Handy–Bessis bounds for a superconducting island with Josephson energy 5 cos φ − 8 cos 2φ − 8 cos 4φ

A superconducting island has H = 4n² + V in units of its charging energy e²/2C, with V = 5 cos φ − 8 cos 2φ − 8 cos 4φ. The phase φ has period 2π, and n = −i d/dφ counts Cooper pairs, with no cut-off. Bound the lowest level, E₀.

Bounds, including derived ones, are rounded outwards (lower ones down, upper ones up). Widths come from the printed numbers.

The lowest state has no node, so cₜ = ∫ψ cos tφ dφ are the moments of a positive measure. For a test function h, (H − E)h = R with
  R = −4h″ + (5 cos φ − 8 cos 2φ − 8 cos 4φ − E)h.
At E = E₀, ∫Rψ dφ = 0. Taking h = cos tφ gives
  −4cₜ₊₄ − 4cₜ₊₂ + 2.5cₜ₊₁ + [4t² − E]cₜ + 2.5cₜ₋₁ − 4cₜ₋₂ − 4cₜ₋₄ = 0
With c₀ = 1, in terms of E, c₁, c₂ and c₃,
  c₄ = −0.125E + 0.625c₁ − c₂
  c₅ = 0.625 − 0.25Ec₁ + 0.625c₂ − 2c₃
  c₆ = −1 + 0.125E + 4c₂ − 0.25Ec₂ + 0.625c₃
  c₇ = (−40 − 5E − 103c₁ + 16Ec₁ − 40c₂ + 704c₃ − 16Ec₃)/64
  c₈ = (25 − 136E + 2E² + 640c₁ − 20Ec₁ − 1319c₂ + 32Ec₂ − 80c₃)/64

Their Toeplitz matrix must be positive. Where that fails, some h has R > 0, which the integral above forbids at E₀. At E = −10,
  h = 5.6 + 2 cos 2φ + cos 4φ
  h″ = −8 cos 2φ − 16 cos 4φ
  R = 44 + 33 cos φ − 4.8 cos 2φ + 7.5 cos 3φ + 21.2 cos 4φ + 2.5 cos 5φ − 12 cos 6φ − 4 cos 8φ
R is positive, with minimum 1.4 at φ = π. As h > 0 too, the local energy E + R/h exceeds E, and E₀ > −10 (Barta).
At E = −7.06,
  h = 203 − 224 cos φ + 133 cos 2φ − 50 cos 3φ + 35 cos 4φ − 10 cos 5φ + 5 cos 6φ − cos 7φ + cos 8φ
  h″ = 224 cos φ − 532 cos 2φ + 450 cos 3φ − 560 cos 4φ + 250 cos 5φ − 180 cos 6φ + 49 cos 7φ − 64 cos 8φ
  R = 201.18 + 206.06 cos φ + 65.98 cos 2φ + 103 cos 3φ + 157.1 cos 4φ + 129.4 cos 5φ + 51.8 cos 6φ + 51.94 cos 7φ + 100.56 cos 8φ + 46.5 cos 9φ − 24 cos 10φ + 4 cos 11φ − 4 cos 12φ
R is positive, with minimum 4.3 at φ ≈ ±1.96. Also h > 0, so E₀ > −7.06.
At E = −5.6,
  h = −20 + 60 cos φ − 20 cos 2φ + 14 cos 3φ − 4 cos 4φ + 3 cos 5φ − cos 6φ
  h″ = −60 cos φ + 80 cos 2φ − 126 cos 3φ + 64 cos 4φ − 75 cos 5φ + 36 cos 6φ
  R = 134 + 62 cos φ + 13 cos 2φ + 30.4 cos 3φ + 8.1 cos 4φ + 8.3 cos 5φ − 46.1 cos 6φ − 70.5 cos 7φ + 20 cos 8φ − 12 cos 9φ + 4 cos 10φ
R is positive, with minimum 7.8 at φ ≈ ±2.79. Here h changes sign at φ ≈ ±1.47. Kept only where h < 0, so that hR < 0, the test function is a trial state of energy below E, so E₀ < −5.6.
At E = −6.7,
  h = −235 + 370 cos φ − 170 cos 2φ + 84 cos 3φ − 40 cos 4φ + 18 cos 5φ − 6 cos 6φ + 2 cos 7φ − cos 8φ
  h″ = −370 cos φ + 680 cos 2φ − 756 cos 3φ + 640 cos 4φ − 450 cos 5φ + 216 cos 6φ − 98 cos 7φ + 64 cos 8φ
  R = 190.5 + 135 cos φ + 20 cos 2φ + 21.8 cos 3φ + 15 cos 4φ − 18.4 cos 5φ − 10.2 cos 6φ − 20.1 cos 7φ − 73.7 cos 8φ − 82.5 cos 9φ + 28 cos 10φ − 8 cos 11φ + 4 cos 12φ
R is positive, with minimum 3.7 at φ ≈ ±2.83. Here h changes sign at φ ≈ ±0.701, so E₀ < −6.7.
The table has the best bounds found as more moments are used, each with an exactly checked h. Diagonalization guides the search for E. The interval's width is relative to the first excitation energy, E₁ − E₀ ≈ 8.75.

moments up to | largest parity block | E₀ | width | seconds
harmonic 4 | 3 | [−21.1, 12.2] | 3.8 | 0.04
harmonic 6 | 4 | [−15.1, 6.5] | 2.5 | 0.04
harmonic 8 | 5 | [−9.6, 0.2] | 1.1 | 0.04
harmonic 10 | 6 | [−7.7, −5.9] | 0.21 | 0.05
harmonic 12 | 7 | [−7.01, −6.75] | 0.030 | 0.07
harmonic 14 | 8 | [−6.896, −6.865] | 0.0035 | 0.08
harmonic 16 | 9 | [−6.8822, −6.8791] | 3.5×10⁻⁴ | 0.1
harmonic 20 | 11 | [−6.880660, −6.880641] | 2.2×10⁻⁶ | 0.1
harmonic 24 | 13 | [−6.88065048, −6.88065041] | 8.0×10⁻⁹ | 0.2

E₀ is concave in the coefficient of cos φ in V, with slope ⟨cos φ⟩. The same method gives E₀ ≥ −5.998247 at 4 and E₀ ≥ −7.7684252 at 6. The chords to E₀ ≤ −6.88065041 at 5 put ⟨cos φ⟩ in [−0.8878, −0.8824], and diagonalization gives −0.8854.

Perturbation theory about the free island multiplies its lowest state by 1 + h₁ + h₂ + …, with
  h₁ = −1.25 cos φ + 0.5 cos 2φ + 0.125 cos 4φ
  h₂ = (−36000 cos φ + 8100 cos 2φ − 7400 cos 3φ + 720 cos 4φ − 1224 cos 5φ + 400 cos 6φ + 45 cos 8φ)/23040
Its partial sums, of the terms as rounded, compare with the best bounds on E₀ as follows.

order | energy term | sum | (sum − nearer bound)/(E₁ − E₀)
0 and 1 | 0 | 0 | 0.79
2 | −45/8 ≈ −5.63 | −5.63 | 0.14
3 | −87/16 ≈ −5.44 | −11.07 | −0.48
4 | −25633/9216 ≈ −2.78 | −13.85 | −0.80
5 | ≈ 5.66 | −8.19 | −0.15
6 | ≈ 17.31 | 9.12 | 1.8

Let E* be the lowest level for V = 2.5 cos φ − 8 cos 2φ − 8 cos 4φ. With test functions h,
  R = −4h″ + (2.5 cos φ − 8 cos 2φ − 8 cos 4φ − E)h
  −4cₜ₊₄ − 4cₜ₊₂ + 1.25cₜ₊₁ + [4t² − E]cₜ + 1.25cₜ₋₁ − 4cₜ₋₂ − 4cₜ₋₄ = 0
  c₄ = (−2E + 5c₁ − 16c₂)/16
  c₅ = (5 − 4Ec₁ + 5c₂ − 32c₃)/16
  c₆ = (−16 + 2E + 64c₂ − 4Ec₂ + 5c₃)/16
At E = −6,
  h = 45 + 26 cos 2φ + 7 cos 4φ + cos 6φ
  h″ = −104 cos 2φ − 112 cos 4φ − 36 cos 6φ
  R = 138 + 145 cos φ + 76 cos 2φ + 41.25 cos 3φ + 22 cos 4φ + 10 cos 5φ + 18 cos 6φ + 1.25 cos 7φ − 32 cos 8φ − 4 cos 10φ
R is positive, with minimum 12 at φ ≈ ±2.42. Also h > 0, so E* > −6.
At E = −3,
  h = −50 + 180 cos φ − 50 cos 2φ + 40 cos 3φ − 10 cos 4φ + 10 cos 5φ − cos 6φ
  h″ = −180 cos φ + 200 cos 2φ − 360 cos 3φ + 160 cos 4φ − 250 cos 5φ + 36 cos 6φ
  R = 315 − 7.5 cos φ − 31 cos 2φ + 5 cos 3φ − 3.5 cos 4φ + 136.25 cos 5φ + 105.5 cos 6φ − 201.25 cos 7φ + 44 cos 8φ − 40 cos 9φ + 4 cos 10φ
R is positive, with minimum 5.5 at φ ≈ ±2.74. Here h changes sign at φ ≈ ±1.49, so E* < −3.
Moments up to harmonic 24 put E* in [−4.69167914, −4.69167906], and E* − E₀ in [2.18897127, 2.18897142].